# Decoupling the two spins with squares of Cholesky vectors: one C–H σ bond and one Zn–C σ bond of dimethylzinc with its Zn–C3 bond stretched to 2.40 Å

Dimethylzinc (C₂H₆Zn, SMILES C[Zn]C, with its heavy atoms numbered from the left), with its Zn–C3 bond stretched from 2.04 to 2.40 Å. Bond lengths in Å: C3–H9 1.09. We keep 4 electrons in 4 localized RHF/def2-SVP orbitals, and freeze the other 44. Filled in the mean field: 1 = σ(C3–H9), 2 = σ(Zn–C3). Empty: 3 = σ*(Zn–C3), 4 = σ*(C3–H9). The exchange integrals (pq|pq) listed below are rounded up, to keep the repulsion positive.

H = Σ h_pq E_pq + ½ Σ (pq|rs) (E_pq E_rs − δ_qr E_ps), where E_pq = a†_p↑ a_q↑ + a†_p↓ a_q↓. It is defined by these rounded integrals, in units of 5 millihartree, with h_pq = h_qp and (pq|rs) = (qp|rs) = (rs|pq). Any others are zero.
h11 = −406, h22 = −319, h33 = −220, h44 = −235, h12 = −25, h13 = 5, h14 = −26, h23 = 60, h24 = −9, h34 = 7
(11|11) = 137, (11|22) = 74, (11|33) = 65, (11|44) = 126, (22|22) = 96, (22|33) = 81, (22|44) = 76, (33|33) = 75, (33|44) = 67, (44|44) = 126
(12|12) = 4, (13|13) = 3, (14|14) = 31, (23|23) = 22, (24|24) = 4, (34|34) = 4
(11|12) = 3, (11|14) = −1, (11|23) = −23, (11|24) = 5, (22|12) = 4, (22|13) = −3, (22|14) = 15, (22|23) = −17, (22|24) = 1, (33|12) = 3, (33|13) = −2, (33|14) = 14, (33|23) = −12, (33|34) = 1, (44|12) = 2, (44|14) = −1, (44|23) = −25, (44|24) = 3, (44|34) = 1
(12|13) = −3, (12|14) = 2, (12|23) = −2, (12|24) = 3, (12|34) = −3, (13|14) = −1, (13|24) = −2, (13|34) = 2, (14|23) = −9, (14|24) = −1, (14|34) = 1, (23|34) = −1, (24|34) = −3

Proved bounds are rounded outwards, and the gaps between them come from the printed numbers. Means, estimates and other approximate numbers below are rounded one at a time, so a list of them can miss its exact total in the last digit, and one that shows as zero may just be small. The bounds and gains that are used to compare choices come from unrounded coefficients, so a proof with rounded ones can differ from them. Choices that are combined are tuned again together, so their gains do not simply add.

The aim is to bound the lowest energy E of 4 electrons from below. Every level has a state with two electrons of each spin. One spin then has 6 states, against 36 for both together. So the plan is to pay for the repulsion between opposite spins with squares, and to solve what is left for each spin exactly.

## A trial state

H is small enough to diagonalize numerically, so we use the ground state and its energy to choose a short trial state, allowing up to seven configurations and 26 determinants in all. For an upper bound, mix these configurations, where |↑↓20⟩ means a†_1↑ a†_2↓ a†_3↑ a†_3↓ acting on the vacuum, and so on:
φ1 = |2200⟩
φ2 = |2020⟩
φ3 = |0202⟩
φ4 = |↑↑↓↓⟩ − 2|↑↓↑↓⟩ + |↑↓↓↑⟩ + |↓↑↑↓⟩ − 2|↓↑↓↑⟩ + |↓↓↑↑⟩
φ5 = |0022⟩
φ6 = |↑↓20⟩ − |↓↑20⟩
The determinant |2200⟩ has the energy −2·406 − 2·319 + 137 + 96 + 4·74 − 2·4 = −929. By the Slater–Condon rules, the lower triangle of ⟨φi|H + 929|φj⟩ is
φ1: 0
φ2: 22, 143
φ3: 31, 0, 339
φ4: −54, −36, −36, 3138
φ5: 0, 31, 22, −54, 480
φ6: 0, −32, 0, −48, −2, 368
Take ψ = 200 φ1 − 30 φ2 − 18 φ3 + 3 φ4 + 3 φ5 − 2 φ6. Then ⟨ψ|H + 929|ψ⟩ = −281230 and ⟨ψ|ψ⟩ = 41349, so E ≤ −929 − 281230/41349 ≤ −935.80.

## The repulsion between the spins

For one spin, let δn1 be the occupation of orbital 1 less its value in φ1, let T12 = a†_1 a_2 + a†_2 a_1, and so on, and let X_pq be δn_p for p = q and T_pq for p < q. Then
H = −381 + H↑ + H↓ + C, with C = Σ (pq|rs) X_pq↑ X_rs↓.
Here H↑ has all the terms that act only on up electrons, along with the mean field of the down electrons in φ1, and likewise H↓. Eliminate δn4, since the δn add up to zero, and factorize C by Cholesky's method, each time taking the largest remaining diagonal element among the T that excite φ1. With the vectors rounded, and their weights lowered to keep the rest positive,
C = 30.7 L1↑ L1↓ + 19.1 L2↑ L2↓ + 3.9 L3↑ L3↓ + 1.9 L4↑ L4↓ + C′
L1 = T14 + 0.52 δn2 + 0.48 δn3 + 0.06 T12 − 0.03 T13 − 0.29 T23 − 0.03 T24 + 0.03 T34
L2 = T23 + 0.1 δn1 + 0.65 δn2 + 0.89 δn3 − 0.08 T12 − 0.01 T13 − 0.01 T24 − 0.04 T34
L3 = T24 + 0.51 δn1 − 0.35 δn2 − 0.6 δn3 + 0.77 T12 − 0.51 T13 − 0.02 T14 − 0.02 T23 − 0.75 T34
L4 = T13 + 0.53 δn1 − 1.58 δn2 − 1.32 δn3 − 0.73 T12 − 0.06 T14 − 0.06 T23 − 0.02 T24 + 0.27 T34
Exact elimination shows that the matrix of C′ is positive too, so C′ is a sum of more such terms.

## The plain squares

The square (L↑ + L↓)² shows that L↑ L↓ ≥ −½ L↑² − ½ L↓². Using this for every term cancels the repulsion within each spin too, and leaves each spin the one-electron operator
F = −304 − 71.5 δn1 − 42 δn2 + 20 δn3 + 86.5 δn4 − 14 T12 + 0.5 T13 + 0.5 T14 − 2.5 T23 + 0.5 T24 + 6.5 T34
Its lowest eigenvalue, rounded down and checked in exact arithmetic, gives Onsager's bound, E ≥ −381 − 2·304.12 = −989.24, which is about 53.44 below the upper bound. In φ1, each T_ia from a filled to an empty orbital has ⟨T_ia²⟩ = 1, so these squares have the mean Σ (ia|ia) = 3 + 31 + 22 + 4 = 60.

## Squares that nearly vanish

Let A be the anti-Hermitian partner of L, with a†_i a_a − a†_a a_i in place of each such T_ia, and no other terms. Then L + A annihilates φ1. For any w > 0 and any y,
w |L↑ + y A↑ + L↓/4w|² = ½ L↑ L↓ + w |L↑ + y A↑|² + L↓²/16w,
where |B|² = B†B, and the same square with the spins exchanged pays for the other half. The plain square has w = ¼ and y = 0. With y near 1, a larger w lowers φ1 less, but lowers the state that L excites more. Suppose that L has the weight K, and that the state excited by its first T lies Δ above φ1 in F. If nothing else mattered, the best values would be w = √(Δ² + K²)/4K and y = Δ/√(Δ² + K²), and would raise the bound by K + Δ − √(Δ² + K²).

That estimate takes each vector alone, and ignores all other states and terms. The last column is what each really adds to those above it, with every w and y tuned (computed, not proved).

| vector | K | Δ | estimated w | estimated gain | computed gain |
| --- | --- | --- | --- | --- | --- |
| L1 | 30.7 | 158 | 1.3 | 27.75 | 28.21 |
| L2 | 19.1 | 62 | 0.8 | 16.22 | 13.70 |
| L3 | 3.9 | 128.5 | 8.2 | 3.84 | 3.49 |
| L4 | 1.9 | 91.5 | 12.0 | 1.88 | 2.50 |

Treat L1, L2, L3 and L4, and keep the plain squares for the rest. Each spin is then left with the matrix F − Σ K (w |L + y A|² + L²/16w − ½ L²). Rounding can spoil the best w and y, so for a proof we tune them three times, with different safety margins, and keep the best rounded set.
Tuning gives (w, y) = (0.87, 0.9) for L1, (w, y) = (0.52, 0.92) for L2, (w, y) = (1.17, 1.01) for L3 and (w, y) = (1.46, 1.26) for L4. With one spin's occupations written in a row, the diagonal elements of its matrix are then about
1100: −279.9, 1010: −270.5, 0110: −247.8, 1001: −205.5, 0101: −226.8, 0011: −240.1
Its lowest eigenvector has a weight of about 0.91 on the mean field, and its lowest eigenvalue is at least −280.18. So E ≥ −381 − 2·280.18 = −941.36.

The lower bound is at most 5.56 below the upper bound. Evaluating each nonnegative part in ψ shows where that slack lies.

| part | slack |
| --- | --- |
| the squares for L1 | 0.99 |
| the squares for L2 | 0.91 |
| the squares for L3 | 0.63 |
| the squares for L4 | 0.66 |
| the plain squares for the rest of C | 1.13 |
| each spin's matrix, above its lowest eigenvalue | 1.23 |
| rounding of the total and of the rows above | 0.01 |

We also tried measuring each X in the squares from a new centre, found by a numerical search. A proof with the new centres raises the bound by only about 0.62, so keep the simpler one.

## Result

So −941.36 ≤ E ≤ −935.80 is proved for this Hamiltonian. The window is 5.56 wide (about 28 millihartree), against the 6.8 by which the upper bound lies below the mean-field determinant. Diagonalizing in floating point gives E ≈ −935.93, which isn't part of the proof.

# The same method for 4 electrons in 4 orbitals of dimethylzinc with its Zn–C3 bond stretched to 3.40 Å

Dimethylzinc (C₂H₆Zn, SMILES C[Zn]C, with its heavy atoms numbered from the left), with its Zn–C3 bond stretched from 2.04 to 3.40 Å. Bond lengths in Å: C1–Zn 2.04; C3–H9 1.09. We keep 4 electrons in 4 localized RHF/def2-SVP orbitals, and freeze the other 44. Filled in the mean field: 1 = σ(C3–H9), 2 = σ(Zn–C3). Empty: 3 = σ*(C1–Zn–C3), 4 = σ*(C3–H9). The exchange integrals (pq|pq) listed below are rounded up, to keep the repulsion positive.

H = Σ h_pq E_pq + ½ Σ (pq|rs) (E_pq E_rs − δ_qr E_ps), where E_pq = a†_p↑ a_q↑ + a†_p↓ a_q↓. It is defined by these rounded integrals, in units of 10 millihartree, with h_pq = h_qp and (pq|rs) = (qp|rs) = (rs|pq). Any others are zero.
h11 = −196, h22 = −132, h33 = −87, h44 = −110, h12 = −10, h14 = −11, h23 = −32, h24 = −4, h34 = −2
(11|11) = 69, (11|22) = 33, (11|33) = 24, (11|44) = 63, (22|22) = 38, (22|33) = 29, (22|44) = 34, (33|33) = 30, (33|44) = 25, (44|44) = 63
(12|12) = 2, (13|13) = 2, (14|14) = 16, (23|23) = 10, (24|24) = 2, (34|34) = 2
(11|12) = 1, (11|13) = −2, (11|23) = 12, (11|24) = 3, (22|12) = 2, (22|13) = 1, (22|14) = 6, (22|23) = 8, (33|12) = 1, (33|13) = 1, (33|14) = 4, (33|23) = 2, (44|12) = 1, (44|13) = −1, (44|23) = 13, (44|24) = 2
(12|13) = 1, (12|14) = 1, (12|23) = 1, (12|24) = 1, (12|34) = 1, (13|14) = 1, (13|24) = 1, (13|34) = 1, (14|23) = 4, (14|24) = −1, (14|34) = −1, (24|34) = 1

The aim is to bound the lowest energy E of 4 electrons from below. Every level has a state with two electrons of each spin. One spin then has 6 states, against 36 for both together.

## A trial state

H is small enough to diagonalize numerically, so we use the ground state and its energy to choose a short trial state, allowing up to seven configurations and 26 determinants in all. For an upper bound, mix these configurations, where |↑↓20⟩ means a†_1↑ a†_2↓ a†_3↑ a†_3↓ acting on the vacuum, and so on:
φ1 = |2200⟩
φ2 = |2020⟩
φ3 = |0202⟩
φ4 = |↑↑↓↓⟩ − 2|↑↓↑↓⟩ + |↑↓↓↑⟩ + |↓↑↑↓⟩ − 2|↓↑↓↑⟩ + |↓↓↑↑⟩
φ5 = |0022⟩
φ6 = |↑↓20⟩ − |↓↑20⟩
φ7 = |2↑0↓⟩ − |2↓0↑⟩
The determinant |2200⟩ has the energy −2·196 − 2·132 + 69 + 38 + 4·33 − 2·2 = −421. By the Slater–Condon rules, the lower triangle of ⟨φi|H + 421|φj⟩ is
φ1: 0
φ2: 10, 46
φ3: 16, 0, 170
φ4: 24, 18, 18, 1380
φ5: 0, 16, 10, 24, 216
φ6: 0, −14, 0, 12, −2, 156
φ7: 2, 0, −2, −12, 0, −2, 132
Take ψ = 200 φ1 − 41 φ2 − 18 φ3 − 3 φ4 + 4 φ5 − 3 φ6 − 3 φ7. Then ⟨ψ|H + 421|ψ⟩ = −164066 and ⟨ψ|ψ⟩ = 42165, so E ≤ −421 − 164066/42165 ≤ −424.89.

## The repulsion between the spins

For one spin, let δn1 be the occupation of orbital 1 less its value in φ1, let T12 = a†_1 a_2 + a†_2 a_1, and so on, and let X_pq be δn_p for p = q and T_pq for p < q. Then
H = −173 + H↑ + H↓ + C, with C = Σ (pq|rs) X_pq↑ X_rs↓.
Eliminate δn4, since the δn add up to zero, and factorize C by Cholesky's method, each time taking the largest remaining diagonal element among the T that excite φ1. With the vectors rounded, and their weights lowered to keep the rest positive,
C = 15.9 L1↑ L1↓ + 8.9 L2↑ L2↓ + 1.9 L3↑ L3↓ + 1.3 L4↑ L4↓ + C′
L1 = T14 + 0.38 δn2 + 0.25 δn3 + 0.06 T12 + 0.06 T13 + 0.25 T23 − 0.06 T24 − 0.06 T34
L2 = T23 − 0.11 δn1 − 0.72 δn2 − 1.33 δn3 + 0.08 T12 − 0.03 T13 + 0.03 T24 + 0.03 T34
L3 = T13 − 0.53 δn1 + 0.75 δn2 + 0.73 δn3 + 0.5 T12 + 0.02 T14 + 0.01 T23 + 0.55 T24 + 0.55 T34
L4 = T24 + 1.16 δn1 − 1.64 δn2 − 1.6 δn3 + 0.38 T12 + 0.01 T13 − 0.05 T14 − 0.03 T23 + 0.26 T34
Exact elimination shows that the matrix of C′ is positive too, so C′ is a sum of more such terms.

## The plain squares

The square (L↑ + L↓)² shows that L↑ L↓ ≥ −½ L↑² − ½ L↓². Using this for every term cancels the repulsion within each spin too, and leaves each spin the one-electron operator
F = −139 − 36.5 δn1 − 16 δn2 − 3 δn3 + 42.5 δn4 − 5 T12 − 1.5 T13 + 2 T23 + 0.5 T24 − 2.5 T34
Its lowest eigenvalue, rounded down and checked in exact arithmetic, gives Onsager's bound, E ≥ −173 − 2·139.47 = −451.94, which is about 27.05 below the upper bound. In φ1, each T_ia from a filled to an empty orbital has ⟨T_ia²⟩ = 1, so these squares have the mean Σ (ia|ia) = 2 + 16 + 10 + 2 = 30.

## Squares that nearly vanish

The last column is what each really adds to those above it, with every w and y tuned (computed, not proved).

| vector | K | Δ | estimated w | estimated gain | computed gain |
| --- | --- | --- | --- | --- | --- |
| L1 | 15.9 | 79 | 1.3 | 14.32 | 13.69 |
| L2 | 8.9 | 13 | 0.4 | 6.15 | 3.94 |
| L3 | 1.9 | 33.5 | 4.4 | 1.85 | 1.93 |
| L4 | 1.3 | 58.5 | 11.3 | 1.29 | 0.41 |

Treat L1, L2, L3 and L4, and keep the plain squares for the rest.
Tuning gives (w, y) = (0.64, 0.93) for L1, (w, y) = (0.28, 0.61) for L2, (w, y) = (0.56, 1.25) for L3 and (w, y) = (0.56, 0.8) for L4. With one spin's occupations written in a row, the diagonal elements of its matrix are then about
1100: −128.8, 1010: −125.9, 0110: −112.3, 1001: −84.8, 0101: −89.7, 0011: −93.1
Its lowest eigenvector has a weight of about 0.66 on the mean field, and its lowest eigenvalue is at least −129.49. So E ≥ −173 − 2·129.49 = −431.98.

The lower bound is at most 7.09 below the upper bound.

| part | slack |
| --- | --- |
| the squares for L1 | 1.02 |
| the squares for L2 | 2.01 |
| the squares for L3 | 0.67 |
| the squares for L4 | 0.35 |
| the plain squares for the rest of C | 0.94 |
| each spin's matrix, above its lowest eigenvalue | 2.09 |
| rounding of the total and of the rows above | 0.01 |

## Recentring

Each spin can now move away from the mean field without paying for the repulsion between the two spins' displacements. To make it pay, measure each X from a new centre x. Then
C = Σ (pq|rs) [(X↑ − x)_pq (X↓ − x)_rs + x_pq (X↑ + X↓ − x)_rs].
Treat the first term as before, with the same A, and give each spin its own linear term and half of the constant. The best centres are the means of the X in the lowest state, or mixture of states, that results.

In the present eigenvector, the largest means are about −0.31 for δn2, 0.34 for δn3 and −0.90 for T23. A numerical search leads to the centres −0.02 for δn1, −0.15 for δn2, 0.16 for δn3, 0.01 for δn4, 0.08 for T12, 0.02 for T13, −0.01 for T14, 0.06 for T23, −0.03 for T24 and −0.01 for T34.
Tuning gives (w, y) = (0.74, 0.92) for L1, (w, y) = (0.33, 0.68) for L2, (w, y) = (0.71, 1.1) for L3 and (w, y) = (0.85, 0.95) for L4. With one spin's occupations written in a row, the diagonal elements of its matrix are then about
1100: −128.2, 1010: −125.7, 0110: −112.9, 1001: −88.8, 0101: −94.9, 0011: −100.5
Its lowest eigenvector has a weight of about 0.01 on the mean field, and its lowest eigenvalue is at least −128.33. So E ≥ −173 − 2·128.33 = −429.66.

The lower bound is at most 4.77 below the upper bound.

| part | slack |
| --- | --- |
| the squares for L1 | 0.79 |
| the squares for L2 | 1.41 |
| the squares for L3 | 0.48 |
| the squares for L4 | 0.23 |
| the plain squares for the rest of C | 1.09 |
| each spin's matrix, above its lowest eigenvalue | 0.76 |
| rounding of the total and of the rows above | 0.01 |

## Result

So −429.66 ≤ E ≤ −424.89 is proved for this Hamiltonian. The window is 4.77 wide (about 48 millihartree), against the 3.89 by which the upper bound lies below the mean-field determinant. Diagonalizing in floating point gives E ≈ −425.04, which isn't part of the proof.

# The same method for 4 electrons in 4 orbitals of dimethylzinc with its Zn–C3 bond stretched to 5.00 Å

Dimethylzinc (C₂H₆Zn, SMILES C[Zn]C, with its heavy atoms numbered from the left), with its Zn–C3 bond stretched from 2.04 to 5.00 Å. Bond lengths in Å: C1–Zn 2.04; C3–H9 1.09. We keep 4 electrons in 4 localized RHF/def2-SVP orbitals, and freeze the other 44. Filled in the mean field: 1 = σ(C3–H9), 2 = σ(Zn–C3). Empty: 3 = σ*(C1–Zn–C3), 4 = σ*(C3–H9). The exchange integrals (pq|pq) listed below are rounded up, to keep the repulsion positive.

H = Σ h_pq E_pq + ½ Σ (pq|rs) (E_pq E_rs − δ_qr E_ps), where E_pq = a†_p↑ a_q↑ + a†_p↓ a_q↓. It is defined by these rounded integrals, in units of 5 millihartree, with h_pq = h_qp and (pq|rs) = (qp|rs) = (rs|pq). Any others are zero.
h11 = −380, h22 = −229, h33 = −132, h44 = −208, h12 = −24, h13 = 6, h14 = −21, h23 = −69, h24 = −10, h34 = −2
(11|11) = 138, (11|22) = 61, (11|33) = 39, (11|44) = 125, (22|22) = 64, (22|33) = 46, (22|44) = 62, (33|33) = 57, (33|44) = 39, (44|44) = 125
(12|12) = 4, (13|13) = 3, (14|14) = 30, (23|23) = 21, (24|24) = 4, (34|34) = 2
(11|12) = 5, (11|13) = −5, (11|14) = −1, (11|23) = 27, (11|24) = 6, (11|34) = 1, (22|12) = 4, (22|13) = 1, (22|14) = 12, (22|23) = 18, (22|24) = 1, (33|12) = 1, (33|13) = 1, (33|14) = 7, (33|23) = −1, (44|12) = 4, (44|13) = −5, (44|14) = −1, (44|23) = 28, (44|24) = 4
(12|13) = 2, (12|14) = 3, (12|23) = 3, (12|24) = 3, (12|34) = 2, (13|14) = 1, (13|23) = −1, (13|24) = 1, (13|34) = 1, (14|23) = 8, (14|24) = −1, (14|34) = −2, (23|24) = 1, (23|34) = −1, (24|34) = 2

The aim is to bound the lowest energy E of 4 electrons from below. Every level has a state with two electrons of each spin. One spin then has 6 states, against 36 for both together.

## A trial state

H is small enough to diagonalize numerically, so we use the ground state and its energy to choose a short trial state, allowing up to seven configurations and 26 determinants in all. For an upper bound, mix these configurations, where |2↑↓0⟩ means a†_1↑ a†_1↓ a†_2↑ a†_3↓ acting on the vacuum, and so on:
φ1 = |2200⟩
φ2 = |2020⟩
φ3 = |0202⟩
φ4 = |2↑↓0⟩ − |2↓↑0⟩
φ5 = |↑↑↓↓⟩ − 2|↑↓↑↓⟩ + |↑↓↓↑⟩ + |↓↑↑↓⟩ − 2|↓↑↓↑⟩ + |↓↓↑↑⟩
φ6 = |↑↓20⟩ − |↓↑20⟩
φ7 = |0022⟩
The determinant |2200⟩ has the energy −2·380 − 2·229 + 138 + 64 + 4·61 − 2·4 = −780. By the Slater–Condon rules, the lower triangle of ⟨φi|H + 780|φj⟩ is
φ1: 0
φ2: 21, 101
φ3: 30, 0, 335
φ4: 2, −36, 0, 114
φ5: 48, 36, 36, −36, 2694
φ6: 2, −32, 0, 6, 12, 350
φ7: 0, 30, 21, 0, 48, −2, 434
Take ψ = 200 φ1 − 45 φ2 − 17 φ3 − 16 φ4 − 3 φ5 − 5 φ6 + 4 φ7. Then ⟨ψ|H + 780|ψ⟩ = −355648 and ⟨ψ|ψ⟩ = 43000, so E ≤ −780 − 355648/43000 ≤ −788.27.

## The repulsion between the spins

For one spin, let δn1 be the occupation of orbital 1 less its value in φ1, let T12 = a†_1 a_2 + a†_2 a_1, and so on, and let X_pq be δn_p for p = q and T_pq for p < q. Then
H = −324 + H↑ + H↓ + C, with C = Σ (pq|rs) X_pq↑ X_rs↓.
Eliminate δn4, since the δn add up to zero, and factorize C by Cholesky's method, each time taking the largest remaining diagonal element among the T that excite φ1. With the vectors rounded, and their weights lowered to keep the rest positive,
C = 29.7 L1↑ L1↓ + 18.7 L2↑ L2↓ + 3.8 L3↑ L3↓ + 2.5 L4↑ L4↓ + C′
L1 = T14 + 0.43 δn2 + 0.27 δn3 + 0.1 T12 + 0.03 T13 + 0.27 T23 − 0.03 T24 − 0.07 T34
L2 = T23 − 0.05 δn1 − 0.71 δn2 − 1.65 δn3 + 0.12 T12 − 0.07 T13 + 0.07 T24 − 0.02 T34
L3 = T24 + 0.53 δn1 − 0.43 δn2 − 0.41 δn3 + 0.76 T12 + 0.29 T13 − 0.03 T14 − 0.02 T23 + 0.51 T34
L4 = T13 − 0.25 δn1 + 2.01 δn2 + 1.58 δn3 + 0.48 T12 + 0.06 T14 + 0.04 T23 + 0.01 T24 + 0.19 T34
Exact elimination shows that the matrix of C′ is positive too, so C′ is a sum of more such terms.

## The plain squares

The square (L↑ + L↓)² shows that L↑ L↓ ≥ −½ L↑² − ½ L↓². Using this for every term cancels the repulsion within each spin too, and leaves each spin the one-electron operator
F = −257 − 69.5 δn1 − 25.5 δn2 − 3.5 δn3 + 85.5 δn4 − 9.5 T12 − 0.5 T13 + 10.5 T23 + 0.5 T24 − T34
Its lowest eigenvalue, rounded down and checked in exact arithmetic, gives Onsager's bound, E ≥ −324 − 2·261.45 = −846.9, which is about 58.63 below the upper bound. In φ1, each T_ia from a filled to an empty orbital has ⟨T_ia²⟩ = 1, so these squares have the mean Σ (ia|ia) = 3 + 30 + 21 + 4 = 58.

## Squares that nearly vanish

The last column is what each really adds to those above it, with every w and y tuned (computed, not proved).

| vector | K | Δ | estimated w | estimated gain | computed gain |
| --- | --- | --- | --- | --- | --- |
| L1 | 29.7 | 155 | 1.3 | 26.88 | 23.03 |
| L2 | 18.7 | 22 | 0.4 | 11.83 | 5.95 |
| L3 | 3.8 | 111 | 7.3 | 3.73 | 0.85 |
| L4 | 2.5 | 66 | 6.6 | 2.45 | 3.19 |

Treat L1, L2, L3 and L4, and keep the plain squares for the rest.
Tuning gives (w, y) = (0.56, 0.9) for L1, (w, y) = (0.27, 0.55) for L2, (w, y) = (0.39, 0.76) for L3 and (w, y) = (0.98, 1.69) for L4. With one spin's occupations written in a row, the diagonal elements of its matrix are then about
1100: −239.5, 1010: −235.3, 0110: −212.5, 1001: −156.4, 0101: −146.5, 0011: −159.9
Its lowest eigenvector has a weight of about 0.53 on the mean field, and its lowest eigenvalue is at least −244.95. So E ≥ −324 − 2·244.95 = −813.9.

The lower bound is at most 25.63 below the upper bound.

| part | slack |
| --- | --- |
| the squares for L1 | 2.85 |
| the squares for L2 | 6.21 |
| the squares for L3 | 1.47 |
| the squares for L4 | 2.56 |
| the plain squares for the rest of C | 1.90 |
| each spin's matrix, above its lowest eigenvalue | 10.65 |
| rounding of the total and of the rows above | −0.01 |

## Recentring

Each spin can now move away from the mean field without paying for the repulsion between the two spins' displacements. To make it pay, measure each X from a new centre x.

In the present eigenvector, the largest means are about −0.45 for δn2, 0.47 for δn3 and −0.97 for T23. A numerical search leads to the centres −0.01 for δn1, −0.16 for δn2, 0.17 for δn3, 0.06 for T12, −0.01 for T13, 0.02 for T14, −0.01 for T23, −0.01 for T24 and −0.01 for T34.
Tuning gives (w, y) = (0.74, 0.9) for L1, (w, y) = (0.33, 0.66) for L2, (w, y) = (1, 1.06) for L3 and (w, y) = (0.66, 0.93) for L4. With one spin's occupations written in a row, the diagonal elements of its matrix are then about
1100: −236.9, 1010: −232.7, 0110: −191.1, 1001: −171.0, 0101: −166.9, 0011: −176.4
Its lowest eigenvector has a weight of about 0.74 on the mean field, and its lowest eigenvalue is at least −237.1. So E ≥ −324 − 2·237.1 = −798.2.

The lower bound is at most 9.93 below the upper bound.

| part | slack |
| --- | --- |
| the squares for L1 | 1.88 |
| the squares for L2 | 3.35 |
| the squares for L3 | 0.76 |
| the squares for L4 | 0.65 |
| the plain squares for the rest of C | 2.10 |
| each spin's matrix, above its lowest eigenvalue | 1.19 |

## Result

So −798.20 ≤ E ≤ −788.27 is proved for this Hamiltonian. The window is 9.93 wide (about 50 millihartree), against the 8.27 by which the upper bound lies below the mean-field determinant. Diagonalizing in floating point gives E ≈ −788.50, which isn't part of the proof.